Choosing moments to bound the energy of a ring of 11 sites with bonds to first and second neighbours in the attractive Hubbard model

The 11 sites have one orbital each, and the 22 bonds are 1–2–…–11, 1–3, 1–10, 1–11, 2–4, 2–11, 3–5, 4–6, 5–7, 6–8, 7–9, 8–10 and 9–11. The Hamiltonian is H = −t Σ hᵢⱼ + U Σ nᵢ↑nᵢ↓, where hᵢⱼ = Σσ (c†ᵢσ cⱼσ + h.c.) hops along a bond. Here t = −1 and U = −2, so energies are in units of |t|.

E₀ is the lowest energy of this finite lattice model with nine electrons. Which of nine families of constraints raise a lower bound on it most cheaply?

Bounds are rounded outwards (lower ones down, upper ones up), and in the table of candidates, shares between 1.5% and 2% are rounded down. Unless stated otherwise, gaps and percentages come from the printed numbers.

The one-electron levels are −2.204 (twice), −1.594 (twice), −0.479 (twice), −0.236 (twice), 2.513 (twice) and 4, so nine free electrons leave an open shell, with one in the two orbitals at −0.479, at a total of −15.67. With the interaction, the best determinant found gives E₀ ≤ −19.314, and a Lanczos vector of spin 1/2 over 152,460 determinants gives E₀ ≤ −19.915. Their difference, 0.601, serves as the correlation energy.

A ground state chosen with total Sᶻ = ½ makes the matrix ⟨A†B⟩ positive semidefinite for A, B in any list of operators, and has ⟨A†(Σnᵢ − 9)⟩ = ⟨A†(Sᶻ − ½)⟩ = 0, so the least ⟨H⟩ under these conditions is a lower bound. The first list has 1, cᵢσ, nᵢ, nᵢ↑nᵢ↓, cᵢ↑cᵢ↓, the spins Sᵢ and their adjoints. Averaging over the 22 permutations of the sites that preserve H leaves 53 unknown moments, and the bound is −23.671, which up to rounding is the free value plus U for four pairs. No state has the optimal moments found. They make site 1 empty, single and double with probabilities p₀ = 0.545, p₁ = 0.091 and p₂ = 0.364, for which Cauchy–Schwarz limits √(⟨h₁₂⟩² + ⟨h₁₃⟩² + ⟨h₁,₁₀⟩² + ⟨h₁,₁₁⟩²) to √(8p₁)(√p₀ + √p₂) = 1.14, yet they have √(0.504² + 0.920² + 0.920² + 0.504²) = 1.48.

At site 1 the equations of motion are
  [c₁↑, H] = c₂↑ + c₃↑ + c₁₀↑ + c₁₁↑ − 2n₁↓c₁↑,
  [n₁↓c₁↑, H] = −2n₁↓c₁↑ + (n₁↓c₂↑ − S⁻₁c₂↓ + c†₂↓c₁↑c₁↓) + (n₁↓c₃↑ − S⁻₁c₃↓ + c†₃↓c₁↑c₁↓) + (n₁↓c₁₀↑ − S⁻₁c₁₀↓ + c†₁₀↓c₁↑c₁↓) + (n₁↓c₁₁↑ − S⁻₁c₁₁↓ + c†₁₁↓c₁↑c₁↓).
They suggest some of these nine candidates, each taken together with adjoints, spin-rotated images and i ↔ j:
- Hubbard operators: nᵢ↓cᵢ↑ on the 11 sites
- bond hops: c†ᵢσ cⱼσ′ on the 22 bonds
- spin-dressed electrons: Sᶻᵢcⱼ↑ + S⁻ᵢcⱼ↓ on the 22 bonds
- pair-dressed holes: c†ⱼ↓cᵢ↑cᵢ↓ on the 22 bonds
- spin-3/2 operators: S⁺ᵢcⱼ↓ on the 22 bonds
- distant pair dressings: c†ₖ↓cᵢ↑cᵢ↓ on the 22 pairs i, k two bonds apart
- distant hops: c†ᵢσ cₖσ′ on the 22 pairs i, k two bonds apart
- three-site density matrices: ρ ⪰ 0 on the 44 connected triples
- stationarity conditions: ⟨[H, A†B]⟩ = 0, true of any eigenstate, for A and B of the form cᵢ↑ or nᵢ↓cᵢ↑

Each round tries every candidate left. The table gives the share of the remaining gap that it closes, and in brackets the moments that it adds. Of those that close at least 2% and a third of the round's largest share, the best per added moment is kept. A row ends when its family is kept. We stop after six rounds. Figures for sets whose bounds aren't printed use unrounded values.

candidate | round 1 | round 2 | round 3 | round 4 | round 5 | round 6
Hubbard operators | 74% (20)
bond hops | 53% (213) | 0% (209) | 0.4% (186) | 10% (172) | 1% (172) | 6% (156)
spin-dressed electrons | 28% (149) | 13% (174)
pair-dressed holes | 0% (134) | 8% (166) | 11% (288)
spin-3/2 operators | 0% (243) | <0.1% (268) | 5% (330) | 4% (441) | 5% (441) | 5% (527)
distant pair dressings | 0% (134) | 11% (166) | 10% (306) | 15% (424) | 14% (420)
distant hops | 13% (213) | 0% (209) | 0% (190) | 7% (186) | 1% (186) | 1.8% (160)
three-site density matrices | 43% (373) | 4% (357) | 2% (295) | 15% (237) | 5% (237) | 7% (219)
stationarity conditions | 0% (10) | 0% (10) | 0% (10) | 15% (6)

round | added | moments | largest block | seconds for the kept set | E₀ ≥ | gap/correlation energy
1 | Hubbard operators | 73 | 17 | 0.04 | −20.881 | 161%
2 | spin-dressed electrons | 247 | 34 | 0.4 | −20.755 | 140%
3 | pair-dressed holes | 535 | 56 | 1.2 | −20.662 | 124%
4 | stationarity conditions | 541 | 56 | 0.9 | −20.549 | 105%
5 | distant pair dressings | 961 | 78 | 3.4 | −20.461 | 91%
6 | bond hops | 1117 | 78 | 5.7 | −20.427 | 85%

The stationarity conditions work together with the pair-dressed holes: they raise the bound by under 0.001 in round 3, but by 0.113 in round 4. Once the Hubbard operators are in, the gain from bond hops falls from 1.981 to under 0.001. Leaving one family out of the final set multiplies its gap by 2.2 (Hubbard operators), 1.21 (spin-dressed electrons), 1.37 (pair-dressed holes), 1.09 (stationarity conditions), 1.22 (distant pair dressings) and 1.07 (bond hops).

Here are some uncertified moments of the optima found, beside the symmetry-averaged trial state's. Spin correlations are left out where the energy needn't fix them yet.

moment | round 1 | round 2 | round 6 | trial state
⟨n₁↑n₁↓⟩ | 0.275 | 0.268 | 0.247 | 0.221
⟨h₁₂⟩ | −0.542 | −0.536 | −0.526 | −0.491
⟨h₁₃⟩ | −0.808 | −0.816 | −0.837 | −0.877
⟨S₁·S₂⟩ | – | −0.021 | −0.023 | −0.025
⟨S₁·S₃⟩ | – | −0.041 | −0.052 | −0.056

The mean occupations per one-electron orbital, each rounded on its own, are:

level | round 1 | round 2 | round 6 | trial state
−2.204 | 1.936 | 1.946 | 1.955 | 1.942
−1.594 | 1.802 | 1.816 | 1.835 | 1.912
−0.479 | 0.498 | 0.491 | 0.508 | 0.543
−0.236 | 0.257 | 0.233 | 0.194 | 0.075
2.513 | 0.006 | 0.011 | 0.006 | 0.021
4.000 | 0.002 | 0.006 | 0.004 | 0.013

With the multipliers checked in interval arithmetic, the families kept give −20.427 ≤ E₀ ≤ −19.915. For other values of U, here is the bracket with the first list and Hubbard operators, and the share of it that one more family closes.

U | −8 | 1 | 2 | 4 | 8 | 16
E₀ ≤ | −38.753 | −14.001 | −12.626 | −10.680 | −8.806 | −7.680
E₀ ≥ | −41.645 | −14.365 | −13.546 | −12.582 | −11.789 | −11.227
bond hops | 0.4% | 0% | 0% | 0% | 1% | 0%
spin-dressed electrons | 9% | 37% | 41% | 48% | 56% | 61%
pair-dressed holes | 12% | 3% | 3% | 3% | 2% | 1%
spin-3/2 operators | 0.1% | 1% | 0.4% | 0.4% | 0.5% | 0.2%
distant pair dressings | 7% | 14% | 7% | 3% | 1% | 0.3%
distant hops | 0% | 0% | 0% | 0% | 0% | 0%
three-site density matrices | 19% | 2% | 1% | 7% | 21% | 37%
stationarity conditions | 0% | 0% | 0% | 0% | 0% | 0%